Weighted clusters for the transverse-field Ising ferromagnet on the dice lattice with the diagonals of its squares, J = (−1, −0.5, −1), h = 3

Spins 1/2 with Pauli matrices X, Y, Z sit on the infinite dice lattice with the diagonals of its squares. Its 2D cell has three sites (A, B1, B2), and B1(1,0) is B1 shifted by (1,0) cells. Each cell's twelve bonds form three symmetry classes:
class 1, J₁ = −1: A–B1, A–B1(1,0), A–B1(0,1), A–B2, A–B2(0,1), A–B2(−1,1) (making a connected net)
class 2, J₂ = −0.5: B1–B2, B1–B2(−1,0), B1–B2(−1,1) (diagonals, making a connected net)
class 3, J₃ = −1: A–A(1,0), A–A(0,1), A–A(1,−1) (diagonals, making a connected net)
H = Σ J ZᵢZⱼ − h Σ Xᵢ counts each bond once, with h = 3. Bound the ground-state energy per site, e.

Bounds are rounded outwards (lower ones down, upper ones up), and a tiny safety margin can shift even round values. Gaps and percentages come from the printed numbers.

Let z₁, z₂, z₃ be the means of ⟨ZZ⟩ over each class and x(A), x(B) those of ⟨X⟩ over each letter's sites. Then e = −2z₁ − 0.5 z₂ − z₃ − x(A) − 2x(B). A site's X term anticommutes with its half of its bonds, of norm 6 at an A site and 2.25 at a B site. Their squares add, so e ≥ −(1/3)√(3² + 6²) − (2/3)√(3² + 2.25²) ≥ −4.7361.

Any state bounds e from above. These repeat a unit along the given cell vectors, perhaps with commuting or disjoint gates on top, so that interval arithmetic can evaluate them on the infinite lattice.
optimized unit | repeated by | e ≤
three unentangled spins | (1,0) (0,1) | −4.2578
three spins with 12 commuting gates exp(−iθSᶻSᶻ), one a bond, in local axes | (1,0) (0,1) | −4.2615
one 15-site cluster | (2,−3) (1,1) | −4.2602
one 16-site and one 2-site cluster joined by four 4-site gates | (3,−3) (1,1) | −4.2611

For Anderson's cluster bound, spread one cell's total couplings, −6 for z₁, −1.5 for z₂, −3 for z₃, −3 for x(A) and −6 for x(B), over the matching terms in a cluster, to make an operator W. Averaged over its symmetry copies, ⟨W⟩ = 3e in the ground state, so e ≥ λ/3 for its lowest eigenvalue λ. The weights can be tuned, and other terms added with weights that cancel over equivalent places, since neither changes that average. These are five of 38 clusters tried with tuned weights, each the best trade-off of bound and simplicity in its size range, except II, picked as a weaker contrast:
I, a tetrahedron with two of its 16 neighbours: A, B1, B2, A(0,−1), A(−1,0), A(1,−1)
II, a class-3 bond with four of its 18 neighbours: A, A(1,0), B1, B1(2,0), B2(1,1), B2(−1,1)
III, a tetrahedron with four of its 16 neighbours: A, B1, B2, A(0,−1), A(−1,0), A(1,−1), A(0,1), A(0,−2)
IV, a tetrahedron with six of its 16 neighbours: A, B1, B2, A(0,−1), A(−1,0), A(1,−1), B1(1,0), B2(−1,0), B1(1,−1), B2(−1,1)
V, A with its twelve neighbours: A, B1, B2, B1(1,0), B1(0,1), B2(0,1), B2(−1,1), A(1,0), A(−1,0), A(0,1), A(0,−1), A(1,−1), A(−1,1)

The table has certified lower bounds on e, with the number of free weights in brackets. The gap is from a row's best bound to the best trial state's energy, relative to that energy's magnitude, 4.2615.
cluster | sites | bonds by class | equal weights | tuned weights | added pair terms | added three-site terms | gap | seconds
I | 6 | 6+1+5 | −4.2866 | −4.2767 (3) | −4.2755 (7) | −4.2754 (16) | 0.33% | 0.4
II | 6 | 4+2+1 | −4.3115 | none free | none free | none free | 1.2% | 0.1
III | 8 | 6+1+7 | −4.3605 | −4.2704 (5) | −4.2685 (14) | −4.2682 (34) | 0.16% | 1
IV | 10 | 14+5+5 | −4.3018 | −4.2654 (7) | −4.2645 (23) | −4.2644 (104) | 0.068% | 13
V | 13 | 18+6+12 | −4.2782 | −4.2636 (3) | −4.2629 (7) | not run | 0.033% | 7
On V, tuned weights close 87% of the gap from −4.2782 and added pair terms 4.2%.

Number the sites of I from 1 to 6. Each row's terms share its weight evenly.
for | terms | equal weight | mean in a ground state of that W | tuned weight
z₁ | 1–2, 1–3, 2–4, 3–4 | −4 | 0.766 | −4.4
z₁ | 2–5, 3–6 | −2 | 0.737 | −1.6
z₂ | 2–3 | −1.5 | 0.652 | −1.5
z₃ | 1–4 | −0.6 | 0.931 | −1.2
z₃ | 1–5, 1–6, 4–5, 4–6 | −2.4 | 0.889 | −1.8
x(A) | 1, 4 | −1.5 | 0.266 | −2.2
x(A) | 5, 6 | −1.5 | 0.398 | −0.8
x(B) | 2, 3 | −6 | 0.609 | −6
Equal weights let x(A) be 0.266 on site 1 but 0.398 on the equivalent site 5. Tuning gives these two terms the weights −1.1 and −0.40, and both means become 0.313 in a mixture of the tuned W's lowest states. With these rounded weights, interval Cholesky factorization proves W ≥ −12.8300, so e ≥ −4.2767.

The best lower bound is the table's entry for V with added pair terms, whose certificate isn't printed. So −4.2629 ≤ e ≤ −4.2615. Quantum Monte Carlo on 972 sites at temperature 1/10 gives an uncertified −4.2619 ± 0.0011.

Retuning cluster IV, without added terms, at other values of h gives these bounds, beside some of its uncertified means:
h | e ≥ | x(A) | x(B)
0 | −3.5001 | 0.00 | 0.00
1 | −3.5877 | 0.08 | 0.22
2 | −3.8463 | 0.18 | 0.42
4 | −4.8363 | 0.44 | 0.75
5 | −5.5537 | 0.63 | 0.86
7 | −7.2920 | 0.86 | 0.96
Used as a trial state at another h, the original ground state has energy e + (−(1/3)x(A) − (2/3)x(B))(h − 3), which can't be below that row's bound. Since e ≤ −4.2615, h = 4 gives (1/3)x(A) + (2/3)x(B) ≤ (−4.8363 + 4.2615)/(−1) ≤ 0.575 and h = 2 gives (1/3)x(A) + (2/3)x(B) ≥ (−3.8463 + 4.2615)/1 ≥ 0.415.